Five particles on a line with contact forces, of masses 1, 1, 1, 4 and 1

In the 1D continuum (ħ = 1), five particles with masses 1, 1, 1, 4 and 1 have
H = p₁²/2 + p₂²/2 + p₃²/2 + p₄²/8 + p₅²/2 − 4δ(x₁₂) − 4δ(x₁₃) − 6δ(x₁₄) − 4δ(x₂₃) − 6δ(x₂₄) − 6δ(x₃₄) − δ(x₄₅).
E is the bottom of the spectrum at zero total momentum, with no exchange symmetry imposed. Here xᵢⱼ = xᵢ − xⱼ.

Final and intermediate bounds are rounded outwards (lower ones down, upper ones up). Percentage gaps come from the printed bounds.

1. Pairs. If the momentum k is conjugate to a separation x, the lowest level of ak² − gδ(x) is −g²/(4a). A sum of such terms is at least the sum of their minima, and repulsions can be dropped. If each particle splits its kinetic energy equally among its attractive pairs, they get a = 1/3, 1/3, 19/96, 1/3, 19/96, 19/96, 17/32, and E ≥ −(3·16/(1/3) + 3·36/(19/96) + 1/(17/32))/4 = −55844/323 ≥ −172.90.

2. Local energy. The kinks of ψ = exp(−0.4(5|x₁₂| + 5|x₁₃| + 12|x₁₄| + 5|x₂₃| + 12|x₂₄| + 12|x₃₄| + 2|x₄₅|)) cancel every δ. With the particles in a given order, ψ decays along each gap at a rate that sums the coefficients across it. Let Q = Σ (change of rate at a particle)²/(its mass). With rates in units of 0.4, Hψ/ψ = −0.08Q. Up to symmetry the orders are
12345: rates 22, 34, 36, 2; Q = 22² + 12² + 2² + 34²/4 + 2² = 925
12354: rates 22, 34, 36, 38; Q = 22² + 12² + 2² + 2² + 38²/4 = 997
12435: rates 22, 34, 24, 2; Q = 22² + 12² + 10²/4 + 22² + 2² = 1141
12453: rates 22, 34, 24, 22; Q = 22² + 12² + 10²/4 + 2² + 22² = 1141
12534: rates 22, 34, 36, 38; Q = 22² + 12² + 2² + 2² + 38²/4 = 997
12543: rates 22, 34, 36, 22; Q = 22² + 12² + 2² + 14²/4 + 22² = 1165
14235: rates 22, 36, 24, 2; Q = 22² + 14²/4 + 12² + 22² + 2² = 1165
14253: rates 22, 36, 24, 22; Q = 22² + 14²/4 + 12² + 2² + 22² = 1165
15234: rates 22, 24, 36, 38; Q = 22² + 2² + 12² + 2² + 38²/4 = 997
41235: rates 38, 36, 24, 2; Q = 38²/4 + 2² + 12² + 22² + 2² = 997
By Barta's inequality a worst order, 12543, gives E ≥ −0.08·1165 = −93.2.

3. The same ψ as a trial state. An order's weight is its relative multiplicity (1 unless marked) over the product of its rates:
Σ weights = 1/53856 + 1/1023264 + 1/35904 + 1/394944 + 1/1023264 + 1/592416 + 1/38016 + 1/418176 + 1/722304 + 1/65664 = 29/296208 ≤ 0.000097905,
Σ weights·Q = 925/53856 + 997/1023264 + 1141/35904 + 1141/394944 + 997/1023264 + 1165/592416 + 1165/38016 + 1165/418176 + 997/722304 + 997/65664 ≥ 0.10575,
so E ≤ −0.08·0.10575/0.000097905 ≤ −86.41.

Result: −93.2 ≤ E ≤ −86.41. Relative to the trial state's total binding, 86.41, the gaps are 100% (equal shares) and 7.9% (local energy). Orders equivalent to 12543 hold 1.7% of ψ², and those equivalent to 12435, with the largest weight, hold 28.4%.

The same argument bounds each pair of fragments. Their largest Q add up to one of these values, each shown for one split:
2345 and 1: 17² + 2²/4 + 17² + 2² = 583
1235 and 4: 10² + 10² = 200
1234 and 5: 22² + 12² + 12²/4 + 22² = 1148
345 and 12: 12² + 2² + 14²/4 + 5² + 5² = 247
235 and 14: 5² + 5² + 12² + 12²/4 = 230
234 and 15: 17² + 17² = 578
123 and 45: 10² + 10² + 2²/4 + 2² = 205
So the break-up threshold is at least −0.08·1148 = −91.84, which is too low for −86.41 to prove binding.